Temple and Schur bounds for Cu₅ as a strip of 3 edge-sharing triangles

All 5 sites are Cu²⁺ (s = 1/2). H = Σ J Sᵢ·Sⱼ over 7 bonds (model values, cm⁻¹):
J = 60 on 1–3, 2–4, 3–5
J = 20 on 1–2, 2–3, 3–4, 4–5
Bound E(S), the lowest energy of total spin S, and find the ground state's spin.

Bounds are rounded outwards (lower ones down, upper ones up), and the squared elements w and the terms of Schur's sum are rounded up. Errors and differences come from the printed numbers.

With S(…) summing spins, H is H₀ = 60 S(1,5)·S₃ + 60 S₂·S₄ + 20 S(1,3,5)·S(2,4) plus V = −20 S₁·S₄ − 20 S₂·S₅. If S(1,5), S(1,3,5) and S(2,4) have spins a, b and c, H₀ has Kambe's levels ε = −30 a(a+1) + 20 b(b+1) + 20 c(c+1) + 10 S(S+1) − 67.5. Piece by piece,
  −20 S₁·S₄ ≥ −20×(1/2)×(1/2) = −5
  −20 S₂·S₅ ≥ −20×(1/2)×(1/2) = −5
So V ≥ −5 − 5 = −10.

By Weyl, a sector's nth level is at least its nth ε − 10; ρ is this bound for n = 2. Its first Kambe state has ⟨H⟩ = η ≥ E, where each bond of V adds J × projection factors × the dot product of the groups it joins. V's squared elements w to other states follow from 6j symbols, and only nonzero ones are listed. Temple gives E ≥ η − Σw/(ρ − η) if η < ρ. The Schur complement gives E ≥ L if L < ρ and Σ w/(ε − 10 − L) ≤ η − L.

S = 1/2, 5 multiplets: (a, b, c) = (1, 1/2, 0) at ε = −105, (1, 1/2, 1) at −65, (0, 1/2, 0) at −45, (0, 1/2, 1) at −5, …
  η = −105 + 0 + 0 = −105, and ρ = −75.
  To (0, 1/2, 1) at −5: w = (−20 − 20)²×1/16 = 100
  Temple: E ≥ −105 − 100/30 ≥ −108.334.
  Schur: L = −106.098 works, as 100/91.098 ≤ 1.0978 ≤ 1.098.

S = 3/2, 4 multiplets: (a, b, c) = (1, 1/2, 1) at ε = −35, (1, 3/2, 0) at −15, (0, 1/2, 1) at 25, (1, 3/2, 1) at 25.
  η = −35 − 20×(2/3)×(1/2)×(1/2) − 20×(1/2)×(2/3)×(1/2) = −125/3, between −41.6667 and −41.6666, and ρ = −25.
  To (1, 3/2, 1) at 25: w = (−20 − 20)²×5/144 < 55.56
  Temple: E ≥ −41.6667 − 55.56/16.6666 ≥ −45.001.
  Schur: L = −42.631 works, as 55.56/57.631 ≤ 0.9641 ≤ 0.9643.

Diagonalization certifies −105.9902 ≤ E(1/2) ≤ −105.9901. Errors from that upper end, relative to η − E ≈ −105 + 105.9901 = 0.9901, with Schur and Ritz keeping the lowest Kambe states exactly:
  Weyl: ≥ −115 (910%)
  Temple: ≥ −108.334 (237%)
  1 to 3 states: ≥ −106.098 (11%), ≤ −105 (100%)

For other spins Weyl gives E(5/2) ≥ 65 from (1, 3/2, 1). So S = 1/2 is lowest, by between −42.631 + 105.9901 = 63.3591 and −41.6666 + 105.9902 = 64.3236 cm⁻¹.